Casimir bounds for a Heisenberg magnet on an infinite chain of linked triangles

Site i has spin sᵢ and spin vector Sᵢ (ħ = 1). H is the sum of h over all shifts of the site numbers by multiples of 3. Enclose the ground-state energy per cell, e₀, for
  (a) h = S₁·S₂ + S₁·S₃ + S₂·S₃ + S₃·S₄, with spin 2 on sites 1 and 2; 3/2 on site 3
  (b) h = S₁·S₂ + S₁·S₃ + 2S₂·S₃ + S₃·S₄, with all spins 1/2
  (c) h = 4S₁·S₂ + 4S₁·S₃ + S₂·S₃ + 5S₃·S₄, with all spins 3/2

Bounds are rounded outwards (lower ones down, upper ones up). Percentages come from the rounded numbers as printed.

(a) Giving each term its own lowest eigenvalue, e₀ ≥ −39/2. Larger blocks can do better, and the addition of angular momenta solves some of them. Translates of a term count as the same term.

If the spins of two groups of sites add up to p ≥ q, the scalar product of their spin vectors is at least −q(p + 1). Allowing stars (a site with some of its neighbours), write h as the sum of the left sides in
  (1/2)S₄·(S₃ + S₅ + S₆) ≥ −(1/2)·2·6 = −6
  (1/2)S₂·(S₁ + S₃) ≥ −(1/2)·2·(9/2) = −9/2
  (1/2)S₃·(S₁ + S₂ + S₄) ≥ −(1/2)·(3/2)·7 = −21/4
The shared terms add up: 1/2 + 1/2 = 1 for S₃·S₄, S₁·S₂, S₁·S₃, S₂·S₃. So e₀ ≥ −63/4 = −15.75.

Over all pairs of a group with total spin S, Σ Sᵢ·Sⱼ = [S(S+1) − Σ sᵢ(sᵢ+1)]/2. Allowing fully connected groups, write h as the sum of the left sides in
  S₄·S₃ ≥ −(3/2)·3 = −9/2
  S₁·S₂ + S₁·S₃ + S₂·S₃ ≥ (3/4 − 2·6 − 15/4)/2 = −15/2
So e₀ ≥ −12.

For an upper bound, take the state, repeated every six sites, with
  S₄ and S₃ + S₅ (spin 7/2) coupled to spin 3/2 down, with scalar product −9 and ⟨S₃ᶻ⟩ = −81/70, ⟨S₄ᶻ⟩ = 6/5, ⟨S₅ᶻ⟩ = −54/35
  S₇ and S₆ + S₈ (spin 7/2) coupled to spin 3/2 up, with scalar product −9 and ⟨S₆ᶻ⟩ = 81/70, ⟨S₇ᶻ⟩ = −6/5, ⟨S₈ᶻ⟩ = 54/35
In a group of sites at its largest spin p, Sᵢ acts as sᵢ/p times the group's spin, and an inner bond gives sᵢsⱼ. The moments follow from a rule: if spins p and q are coupled to total spin S with Sᶻ = S, the first has the mean z component [S(S+1) + p(p+1) − q(q+1)]/(2S + 2). A bond between separate factors of the state gives ⟨Sᵢᶻ⟩⟨Sⱼᶻ⟩. Two cells give e₀ ≤ [−36/7 + (−6/5)·(−81/70) + (54/35)·(−81/70) − 27/7 − 36/7 + (6/5)·(81/70) + (−54/35)·(81/70) − 27/7]/2 ≤ −9.3967.

Hence −12 ≤ e₀ ≤ −9.3967, a gap of 28% of the trial energy's depth below the spectrum's mean (at 0). A ring of 6 sites gives −10.574 (uncertified).

(b) Term by term, e₀ ≥ −15/4.

Allowing stars, write h as the sum of the left sides in
  S₂·(S₁ + S₃) ≥ −(1/2)·2 = −1
  S₃·(S₁ + S₂ + S₄) ≥ −(1/2)·(5/2) = −5/4
Here 1 + 1 = 2 for S₂·S₃. So e₀ ≥ −9/4 = −2.25.

Allowing fully connected groups, write h as the sum of the left sides in
  S₃·(S₂ + S₄) ≥ −1
  S₁·S₂ + S₁·S₃ + S₂·S₃ ≥ (3/4 − 3·(3/4))/2 = −3/4
Here 1 + 1 = 2 for S₂·S₃. So e₀ ≥ −7/4 = −1.75.

For an upper bound, take the state, repeated every six sites, with
  S₂ + S₄ (spin 1) and S₁ + S₃ (spin 1) coupled to spin 0, with scalar product −2
  the singlet S₅·S₆ = −3/4
Two cells give e₀ ≤ [−1/2 + 1/4 + 2·(−1/2) − 1/2 + 2·(−3/4)]/2 = −13/8 = −1.625.

Hence −1.75 ≤ e₀ ≤ −1.625, a gap of 7.7% of the trial energy's depth below the spectrum's mean (at 0). A ring of 12 sites gives −1.696.

(c) Term by term, e₀ ≥ −105/2.

Allowing stars, write h as the sum of the left sides in
  4S₄·(S₃ + S₅ + S₆) ≥ −4·(3/2)·(11/2) = −33
  S₃·(S₂ + S₄) ≥ −(3/2)·4 = −6
Here 4 + 1 = 5 for S₃·S₄. So e₀ ≥ −39.

Allowing fully connected groups, write h as the sum of the left sides in
  2S₄·S₃ ≥ −2·(3/2)·(5/2) = −15/2
  3S₄·(S₃ + S₅ + S₆) ≥ −3·(3/2)·(11/2) = −99/4
  S₁·S₂ + S₁·S₃ + S₂·S₃ ≥ (3/4 − 3·(15/4))/2 = −21/4
Here 2 + 3 = 5 for S₃·S₄; 3 + 1 = 4 for S₁·S₂, S₁·S₃. So e₀ ≥ −75/2 = −37.5.

For an upper bound, take the state, repeated every three sites, with
  S₄ and S₃ + S₅ (spin 3) coupled to spin 3/2 up, with scalar product −6 and ⟨S₃ᶻ⟩ = ⟨S₅ᶻ⟩ = 6/5, ⟨S₄ᶻ⟩ = −9/10
This gives ⟨h⟩ = 4·(−3) + 4·(−9/10)·(6/5) + (6/5)·(6/5) + 5·(−3) = −29.88.

Hence −37.5 ≤ e₀ ≤ −29.88, a gap of 26% of the trial energy's depth below the spectrum's mean (at 0). A ring of 6 sites gives −33.264.